A particle in a convex triangle

The vertices are A(0, 0), B(8, 2) and C(7, 5). Bound the lowest eigenvalue λ of the continuum −∇² with hard walls.

Bounds are rounded outwards (lower ones down, upper ones up), and mean energies are rounded up. Gaps come from the printed bounds.

Each side has a linear function d that vanishes on it, and a point's distance from it is d/|∇d|.

side | function | length | value at (13/2, 3) | length/distance
AB | d₁ = 4y − x | 2√17 | 11/2 | 68/11
BC | d₂ = 26 − 3x − y | √10 | 7/2 | 20/7
CA | d₃ = 5x − 7y | √74 | 23/2 | 148/23

The area is S = 13, the perimeter P = 20.011, and the last column adds up to Q = 15.474. As 2d₁ + d₂ + d₃ = 26, the inradius is R ≤ 26/(2√17 + √10 + √74) ≤ 1.300. With j = 2.4048255… the first zero of J₀, the classical inequalities for convex regions give:

name | inequality | bound
Hersch | λ ≥ (π/2R)² | 1.460
Makai | λ ≥ (πP/4S)² | 1.461
Faber–Krahn | λ ≥ πj²/S | 1.397
Pólya–Szegő | λ ≤ j²Q/2S | 3.442
Pólya | λ ≤ (πP/2S)² | 5.847

Next, |∇ψ|² = (1/5)(∂xψ + 2∂yψ)² + (1/5)(2∂xψ − ∂yψ)². The longest chords in these directions are (13/7)×(1, 2) (between C and (36/7, 9/7)) and (26/17)×(2, −1) (between B and (84/17, 60/17)). On a chord t×v, the squared derivative along v costs at least π²/t², so λ ≥ π²(49/845 + 289/3380) ≥ 1.416.

Barta's bound is the infimum of −∇²φ/φ for a positive φ. With φ = d₁ d₂^0.9 d₃ that ratio is

0.9/d₂² + 1.8/(d₁d₂) + 66/(d₁d₃) + 14.4/(d₂d₃).

Exact Bernstein coefficients on 22 triangles show it to be at least 1.54. At (6.4, 2.8), where d = (4.8, 4, 12.4), it is 1.549. This bound is at least as good as Makai's.

Crouzeix–Raviart elements prove λ₂ ≥ 3.91, so Temple's bound is mean − variance/(3.91 − mean). The trial states are d₁d₂d₃ times a polynomial. The mean energy and variance below belong to the polynomial that is best for Temple, and Rayleigh's upper bound has its own.

degree | terms | mean | variance | Temple | Rayleigh | gap/Rayleigh | time
0 | 1 | 3.148 | 8.84 | no bound | 3.148 | – | 4 ms
1 | 3 | 2.4731 | 1.644 | 1.328 | 2.431 | 45% | 4 ms
2 | 6 | 2.436 | 0.553 | 2.060 | 2.385 | 14% | 5 ms
4 | 15 | 2.3348 | 0.016 | 2.3246 | 2.3300 | 0.23% | 9 ms
6 | 28 | 2.33267 | 0.0061 | 2.32880 | 2.32939 | 0.025% | 10 ms
8 | 45 | 2.329431 | 0.000253 | 2.329270 | 2.329354 | 0.0036% | 20 ms

Lehmann–Goerisch with 446 quintic finite-element functions gives 2.329352 ≤ λ ≤ 2.329353.